Bounds on ground-state correlations in the Hubbard model on the staggered dimer ladder at n = 7/8

Spin-½ electrons move on an infinite one-dimensional lattice with sites A, B, C and D in each cell. Each cell's bonds, with the far end's cell offset in brackets, are of three types:
  α (strong legs): A–B, D–C(1), with t = 1
  β (weak legs): C–D, B–A(1), with t = 0.7
  γ (rungs): A–C, B–D, with t = 0.25
Each site has three bonds.

  H = −Σ_bonds t T_ij + Σ_sites U d_i,

with T_ij = Σ_σ (c†_iσ c_jσ + h.c.), n_i = n_i↑ + n_i↓ and d_i = n_i↑ n_i↓. Here U = 16. There are n = 7/8 electrons per site, or 7/2 per cell, and e is the ground-state energy per site. What can be proved about ⟨d(A0)⟩ and ⟨S(A0)·S(B0)⟩, with S_i the spin at i, and about other local means, in any ground state averaged over the translations and point symmetries of H? Sites are named by position, so B1 is site B of cell 1.

Bounds and proved ranges are rounded outwards (lower ends down, upper ends up), and a tiny safety margin can shift even round values. Percentages and ratios come from the printed numbers.

Averaging also over spin rotations changes none of the means bounded here. The state's expectation values (moments) have the given density, and obey four more kinds of constraint. Minimizing and maximizing a mean over all symmetric moments that do so is a semidefinite program, whose dual certifies the range.

Positivity: ⟨O†O⟩ ≥ 0 for every O on one bond, and for all linear combinations of the following. Operators are taken from windows: those of radius 0 to 5, counted in bonds, around the site A0 hold 1, 4, 8, 12, 16 and 20 sites. The largest supplies c_i; b_i. That of radius 1 supplies S_i; {n_i, n_i²}; c_i c_i; c†_i c_j; c_i c_j; ñ_i c_j; S_i c_j; c†_i c_j c_j; S_i S_j; S_i c_l. Here a pair i, j is a bond; l is two bonds from i; ñ_i = n_i − 1; b_iσ = (2n_i,−σ − 1)c_iσ. Adjoints and all spin components are included. Positivity is also imposed for all O on the sites A0 B0 A1, A0 B0 C0 and A0 C0 D0. These involve 782 moments and give e ≥ −0.3721.

Energy: a ground state lies below every trial state. Uncorrelated sites, filled at random so as to minimize just the on-site terms, have energy 0. A Hartree–Fock state (local spins up to 0.49, a net spin of 0.20 per site, densities that differ by up to 0.25 on equivalent sites) gives e ≤ −0.2424. Matrix-product states of bond dimension 16, 40 and 100 give e ≤ −0.3051, −0.3204 and −0.3254. So the moments' energy is held below −0.3254.

Stationarity: ⟨[H, O]⟩ = 0 for every number-conserving O. A search among O of low degree gave 34 independent equations with no new moments, raising the bound to −0.3718. Examples follow. We write P_ij = c†_i↑ c†_i↓ c_j↓ c_j↑ + h.c., X_ij = Σ_σ (c†_iσ c_jσ + h.c.) n_i,−σ, Y_ij = Σ_σ (c†_iσ c_jσ + h.c.)(n_i,−σ − n_j,−σ)², S_ij = ½ c†_i σ c_j + h.c. (σ being the Pauli matrices) and R_kij = c†_k↑ c†_k↓ (c_i↓ c_j↑ + c_j↓ c_i↑) + h.c.
O = Σ_σ n_i,−σ c†_iσ c_jσ − h.c., with i = B0, j = A0, gives after merging equivalent terms
  4⟨d(A0)⟩ − ⟨n(A0) n(B0)⟩ + 4⟨S(A0)·S(B0)⟩ + 2⟨P(A0,B0)⟩ + 8⟨Y(A0,B0)⟩ + 0.25⟨X(A0,D0)⟩ + 0.7⟨X(A0,A1)⟩ − 0.125⟨n(B0) T(A0,D0)⟩ + 0.5⟨S(B0)·S(A0,D0)⟩ + 0.25⟨R(B0,A0,D0)⟩ − 0.35⟨n(B0) T(A0,A1)⟩ + 1.4⟨S(B0)·S(A0,A1)⟩ + 0.7⟨R(B0,A0,A1)⟩ = 0.
From the best trial state's unrounded means these terms are about 0.03, −0.74, −1.69, 0.02, 2.57, 0.002, 0.01, 0.002, −0.02, 0.003, −0.03, −0.20 and 0.03, with sum −0.01. Without stationarity, the moments found at the lowest and highest ⟨d(A0)⟩ make it −1.64 and 1.69.
O = Σ_σ n_i,−σ c†_iσ c_jσ − h.c., with i = D0, j = C0, gives after merging equivalent terms
  2.8⟨d(A0)⟩ + 0.25⟨X(D0,A0)⟩ − 0.7⟨n(C0) n(D0)⟩ + 2.8⟨S(C0)·S(D0)⟩ + 1.4⟨P(C0,D0)⟩ + 8⟨Y(C0,D0)⟩ + ⟨X(C0,C1)⟩ − 0.125⟨n(D0) T(B0,C0)⟩ + 0.5⟨S(D0)·S(B0,C0)⟩ + 0.25⟨R(D0,B0,C0)⟩ − 0.5⟨n(D0) T(C0,C1)⟩ + 2⟨S(D0)·S(C0,C1)⟩ + ⟨R(D0,C0,C1)⟩ = 0.
From the best trial state's unrounded means these terms are about 0.019, 0.001, −0.525, −0.537, 0.006, 1.276, 0.020, 0.001, −0.020, 0.002, −0.036, −0.283 and 0.038, with sum −0.038. Without stationarity, the moments found at the lowest and highest ⟨d(A0)⟩ make it −1.01 and 1.12.
O = Σ_σ n_i,−σ c†_iσ c_jσ − h.c., with i = C1, j = A1, gives after merging equivalent terms
  ⟨d(A1)⟩ − 0.25⟨n(A1) n(C1)⟩ + ⟨S(A1)·S(C1)⟩ + 0.5⟨P(A1,C1)⟩ + 8⟨Y(A1,C1)⟩ + 0.7⟨X(A1,D1)⟩ + ⟨X(D1,A1)⟩ − 0.35⟨n(C1) T(A1,D1)⟩ + 1.4⟨S(C1)·S(A1,D1)⟩ + 0.7⟨R(C1,A1,D1)⟩ − 0.5⟨n(C1) T(D0,A1)⟩ + 2⟨S(C1)·S(D0,A1)⟩ + ⟨R(C1,D0,A1)⟩ = 0.
From the best trial state's unrounded means these terms are about 0.01, −0.19, 0.01, 0.0002, 0.28, 0.005, 0.005, 0.004, −0.06, 0.005, 0.01, −0.09 and 0.01, which cancel to two decimals. Without stationarity, the moments found at the lowest and highest ⟨d(A0)⟩ make it −0.31 and 0.25.

Stability: the state is a ground state of H − μN for some chemical potential μ, so ⟨O†[H − μN, O]⟩ ≥ 0. This is imposed for linear combinations of one-site operators from the window of radius 1. Since μ is unknown, they have to conserve N. For Hermitian O it is the sum rule ⟨[O, [H, O]]⟩ ≥ 0:
  O = d(A1) gives ⟨X(A1,B1)⟩ + 0.25⟨X(A1,C1)⟩ + 0.7⟨X(B0,A1)⟩ ≥ 0;
  O = n(A1) gives ⟨T(A1,B1)⟩ + 0.25⟨T(A1,C1)⟩ + 0.7⟨T(B0,A1)⟩ ≥ 0.

The table has the proved ranges as constraints are added, and then as some are weakened again.
constraints | ⟨d(A0)⟩ | ⟨S(A0)·S(B0)⟩ | seconds
single bonds and energy | 0.0003 to 0.0635 | −0.653 to 0.187 | 0.1
positivity and energy | 0.0012 to 0.0196 | −0.557 to 0.024 | 2
+ stationarity | 0.0042 to 0.0120 | −0.553 to 0.019 | 3
+ stability | 0.0042 to 0.0120 | −0.553 to 0.019 | 3
all four, with the mean-field ceiling −0.2424 | 0.0001 to 0.0187 | −0.612 to 0.193 | 3
no energy ceiling | 0.0000 to 0.4376 | −0.645 to 0.219 | 2
no energy ceiling and no stability | 0.0000 to 0.4376 | −0.645 to 0.219 | 2
For ⟨d(A0)⟩, stationarity narrows the range by 58%. With no ceiling it is 56 times as wide. For ⟨S(A0)·S(B0)⟩, stationarity narrows the range by 1.5%. With no ceiling it is 1.5 times as wide.

With all constraints, the proved ranges are these, beside uncertified values.
mean | bonds apart | proved range | best trial state | mean field
⟨d(A0)⟩ | 0 | 0.0042 to 0.0120 | 0.0068 | 0.0030
⟨T(A0,C0)⟩ | 1 | −0.121 to 0.388 | 0.143 | 0.066
⟨T(B0,A1)⟩ | 1 | 0.243 to 0.555 | 0.386 | 0.298
⟨T(A0,B0)⟩ | 1 | 0.362 to 0.644 | 0.562 | 0.355
⟨T(B0,B1)⟩ | 2 | −0.295 to 0.292 | 0.114 | −0.159
⟨T(B0,C0)⟩ | 2 | −0.278 to 0.193 | 0.001 | −0.025
⟨S(A0)·S(B0)⟩ | 1 | −0.553 to 0.019 | −0.422 | −0.059
⟨S(B0)·S(A1)⟩ | 1 | −0.530 to 0.153 | −0.192 | −0.057
⟨S(A0)·S(C0)⟩ | 1 | −0.477 to 0.199 | 0.011 | 0.009
⟨S(B0)·S(C0)⟩ | 2 | −0.390 to 0.194 | −0.013 | 0.008
⟨n(A0) n(B0)⟩ | 1 | 0.730 to 0.782 | 0.741 | 0.750
⟨n(A0) n(C0)⟩ | 1 | 0.733 to 0.837 | 0.760 | 0.750
⟨n(B0) n(A1)⟩ | 1 | 0.733 to 0.799 | 0.749 | 0.756
⟨n(B0) n(B1)⟩ | 2 | 0.733 to 0.822 | 0.757 | 0.768
⟨n(B0) n(C0)⟩ | 2 | 0.732 to 0.843 | 0.761 | 0.750
⟨P(A0,B0)⟩ | 1 | 0.002 to 0.019 | 0.011 | 0.004

The sign of the spin correlation is left open for ⟨S(A0)·S(B0)⟩, ⟨S(B0)·S(A1)⟩, ⟨S(A0)·S(C0)⟩ and ⟨S(B0)·S(C0)⟩. The ranges exclude the mean-field value of ⟨d(A0)⟩ and ⟨T(A0,B0)⟩. The energy itself is known to 14% of the 0.3254 gained over the uncorrelated sites: −0.3718 ≤ e ≤ −0.3254.